Two electrons in an elliptic quantum dot in a magnetic field

Two electrons in a trap with frequencies 1 and 1.2, and a magnetic field of cyclotron frequency 1, have the relative Hamiltonian H = p² + ¼[1.25x² + 1.69y²] − 0.5L + λ/r on ℝ², in oscillator units, with λ = 4 and L the angular momentum. E₁ ≤ E₂ ≤ … are its singlet levels that are even under inversion.

Bounds, including ρ, are rounded outwards (lower ones down, upper ones up), and the starting bound on E₈ is lowered by a further 0.001. Gaps come from the printed numbers.

At λ = 0 the modes have frequencies ½[√(2.2² + 1²) ∓ √(0.2² + 1²)], so the levels 0.6984(i + ½) + 1.7182(j + ½), with i + j even, begin with 1.2083 at (0, 0), 2.6051 at (2, 0), 3.6249 at (1, 1), 4.0019 at (4, 0), 4.6447 at (0, 2), 5.0217 at (3, 1), 5.3987 at (6, 0) and 6.0415 at (2, 2). The tangent 4/r ≥ 6/2.03 − 2r²/2.03³ takes 0.9563 off each squared trap frequency, leaving modes 0.1182 and 1.2302. So E₁ ≥ 3.629 from 2.9557 + 0.5 × 0.1182 + 0.5 × 1.2302 and E₂ ≥ 3.866 from 2.9557 + 2.5 × 0.1182 + 0.5 × 1.2302.

Trial functions are rᵏ exp(ilθ) exp(−0.3r²), with θ the angle from the x axis and |l| ≤ k ≤ D, where the two lowest powers of l = 0 enter only as 1 + λr to keep ⟨H²⟩ finite. H sends rᵏ to (l² − k²)rᵏ⁻² + λrᵏ⁻¹ + (1.2k + 1.2 − 0.5l)rᵏ + (0.0625 − 0.11 cos²θ)rᵏ⁺², and between l = −2, 0 and 2, cos²θ has diagonal 1/2, 1/2, 1/2 and couplings 1/4 and 1/4.

Levels rise with λ, and if Eₙ₊₁ ≥ ρ, a state with mean η < ρ and variance σ² proves Eₙ ≥ η − σ²/(ρ − η). So start from E₈ ≥ 6.04, and raise λ while the Ritz value of E₇ (D = 28) stays under that.
λ | Ritz values just below η | η − σ²/(ρ − η) | from here on
1.9 | 4.71, 5.20, 5.62, 5.94 | 5.9875 − (1.8×10⁻²¹)/(6.04 − 5.9875) | E₇ ≥ 5.987
1.9 | 3.57, 4.71, 5.20, 5.62 | 5.9369 − (1.9×10⁻²³)/(5.987 − 5.9369) | E₆ ≥ 5.936
2.4 | 3.40, 3.82, 4.89, 5.52 | 5.8650 − (1.1×10⁻²⁶)/(5.936 − 5.8650) | E₅ ≥ 5.864
2.9 | 3.71, 4.06, 5.07 | 5.8087 − (1.8×10⁻²⁶)/(5.864 − 5.8087) | E₄ ≥ 5.808

At λ = 4, take ρ = 5.808. On the lowest three Ritz vectors, each negative eigenvalue μ of H − ρ against (H − ρ)² gives one of Lehmann's lower bounds ρ + 1/μ, from E₃ down. E₁'s gap is relative to its Coulomb shift 3.11.
D | functions | E₃ | E₂ | E₁ | σ² for E₁ | gap | time
4 | 12 | [4.73, 5.59] | [4.557, 4.613] | [4.311, 4.322] | 0.0044 | 0.35% | 10 ms
6 | 24 | [5.434, 5.475] | [4.60891, 4.60911] | [4.320007, 4.320059] | 7.3×10⁻⁵ | 0.0017% | 20 ms
8 | 40 | [5.4684, 5.4698] | [4.6090475, 4.6090505] | [4.32004094, 4.32004157] | 9.3×10⁻⁷ | 2.0×10⁻⁵% | 20 ms
12 | 84 | [5.46961544, 5.46961583] | [4.609049709, 4.609049711] | [4.320041392, 4.320041393] | 8.9×10⁻¹¹ | 3.2×10⁻⁸% | 50 ms
Neither 2.6051 nor 3.866 could have served as Temple's ρ for E₁. E₁'s trial state has weights 0.0029, 0.6328, 0.3534, 0.0108, 0.0001 in l = −2, 0, 2, 4, 6, and under 0.0001 in each other l.